Relaxation rate of a kinetically constrained three-state chain

In equilibrium the sites of an infinite chain independently hold 0, 1 or 2, with probabilities 1/4, 1/2 and 1/4. Site i is redrawn at rate 1 in the surroundings 0·0, 0·1, 0·2, 1·2, 2·1 and at rate 2 in the surroundings 1·1 (the dot is site i), and is frozen otherwise. Bound the generator's gap Δ.

All bounds are rounded outwards (lower ones down, upper ones up). The percentage width comes from the printed bounds, as does the percentage after “at least”, which is rounded down.

Minus the generator is H = Σhᵢ, where hᵢ = g(1 − average over site i), and the rate g depends on the context, which is written with a dot for that site. A site with 1 on its right is always mobile, so that string can spread to free any site, and only constants are invariant.

On 2 free sites (in parentheses) between fixed ones, the slowest blocks of H are
0(00,01,02,10,11,12,20,21,22)0: [[6,−2,−1,−2,0,0,−1,0,0], [−1,5,−1,0,−2,0,0,−1,0], [−1,−2,6,0,0,−2,0,0,−1], [−1,0,0,2,0,0,−1,0,0], [0,−1,0,0,2,0,0,−1,0], [0,0,−1,0,0,2,0,0,−1], [−1,0,0,−2,0,0,3,0,0], [0,−1,0,0,−2,0,0,3,0], [0,0,−1,0,0,−2,0,0,3]]/4, characteristic polynomial x(x − 1)⁴(4x² − 8x + 1)², eigenvalues 0, (2 − √3)/2 (×2), 1 (×4), (2 + √3)/2 (×2)
1(00,01,02,11,12,21,22)0: [[3,−2,−1,0,0,0,0], [−1,8,−1,−4,0,−2,0], [−1,−2,6,0,−2,0,−1], [0,−2,0,4,0,−2,0], [0,0,−1,0,2,0,−1], [0,−2,0,−4,0,6,0], [0,0,−1,0,−2,0,3]]/4, characteristic polynomial x(x − 1)(x − 2)(32x⁴ − 160x³ + 246x² − 122x + 13), eigenvalues 0, 0.145, 0.669, 1, 1.65, …

Upper bounds. A test function Σₓe^(ikx)uₓ gives Δ ≤ f/S, its Dirichlet form over its variance, per site. Below, [w] is 1 where the string w occurs and 0 elsewhere. For u = [20] at k = π, f sums probability × rate × |change|² over one direction of each move that contributes: 0(2→0)0 1/64 × 1/4 × 1; 0(2→1)0 1/64 × 1/2 × 1; 2(1→0)1 1/16 × 1/4 × 1; 2(2→0)1 1/32 × 1/4 × 1. S is the Fourier sum of the covariances at all distances. The best few distinct bounds from each length of string, with k the best multiple of π/2 or π/3 for each u:
u | mean | covariance at distance 0, 1, … | k | S | f | Δ ≤
[0] | 1/4 | 3/16 | 0 | 3/16 | 3/16 | 1
[20] | 1/16 | 15/256, −1/256 | π | 17/256 | 9/256 | 9/17
[22] | 1/16 | 15/256, 3/256 | 0 | 21/256 | 15/256 | 5/7
[120] | 1/32 | 31/1024, −1/1024, −1/1024 | π/2 | 33/1024 | 3/128 | 8/11
[222] | 1/64 | 63/4096, 15/4096, 3/4096 | 0 | 99/4096 | 15/1024 | 20/33
Optimizing u on 1, 2, 3, 4, 5 sites (2, 6, 18, 54, 162 parameters, 0.1 s) gives Δ ≤ 1, 0.447, 0.305, 0.284, 0.280 at k = 0, π, 13π/24, 13π/24, 13π/24.

Lower bounds. Let εₘ be the least nonzero level of m consecutive terms with the worst fixed boundary. Terms more than 1 apart commute, so their products are ≥ 0, and ‖h‖ ≤ 2. Squaring the block and adding its translates, as Knabe did, then gives Δ ≥ (mεₘ − 2)/(m − 1), which no length below makes positive. More flexibly, a semidefinite program makes Σᵢⱼhᵢhⱼ/(m − |i − j|) − γΣhᵢ/m + Y⊗1 − 1⊗Y ≥ 0 on the block, where Y acts on the excited states of m − 1 terms, within each class of strings that they connect. Over all translates Y cancels and only distant products are missing, so H² ≥ γH and Δ ≥ γ.
m | largest matrix | εₘ ≥ | that boundary | unknowns in Y | γ | seconds
2 | 9 | 0.1339 | 0…0 | 18 | fails (≈ −0.63) | 0.03
3 | 27 | 0.0305 | 1…0 | 260 | 0.0325 | 0.1
4 | 81 | 0.0326 | 1…0 | 3009 | 0.0638 | 6
5 | 243 | 0.0329 | 1…0 | – | not run | 0.2

What mattered at m = 3. Each version of that inequality is limited by a worst block state (uncertified), whose products at distance 0, 1, … add up to about the best γ, in units of its energy. With Y = 0 it has 9, 52, 39% of its energy on successive terms, whereas Y forces equal shares.
version | % of its energy in the leading contexts | products by distance | γ
Y = 0 | 0·0: 78, 0·1: 9, 1·1: 7, 0·2: 4, the rest: 2 | 1.075, −1.555, ≈0 | none
no products beyond distance 1 | 0·0: 97, 0·1: 1, 0·2: 1, the rest: 1 | 1.003, −1.568 | none
full | 2·1: 83, 1·1: 5, 0·0: 4, 0·1: 3, the rest: 5 | 1.0517, −1.1119, 0.0927 | 0.0325

So 0.0638 ≤ Δ ≤ 0.280, a width of 77% of the upper bound. The level ε₅ ≤ 0.0330, with <1, 2, 16, 51, 31% of its energy on successive terms, lies at least 48% below Δ: the ends put it inside the bulk gap.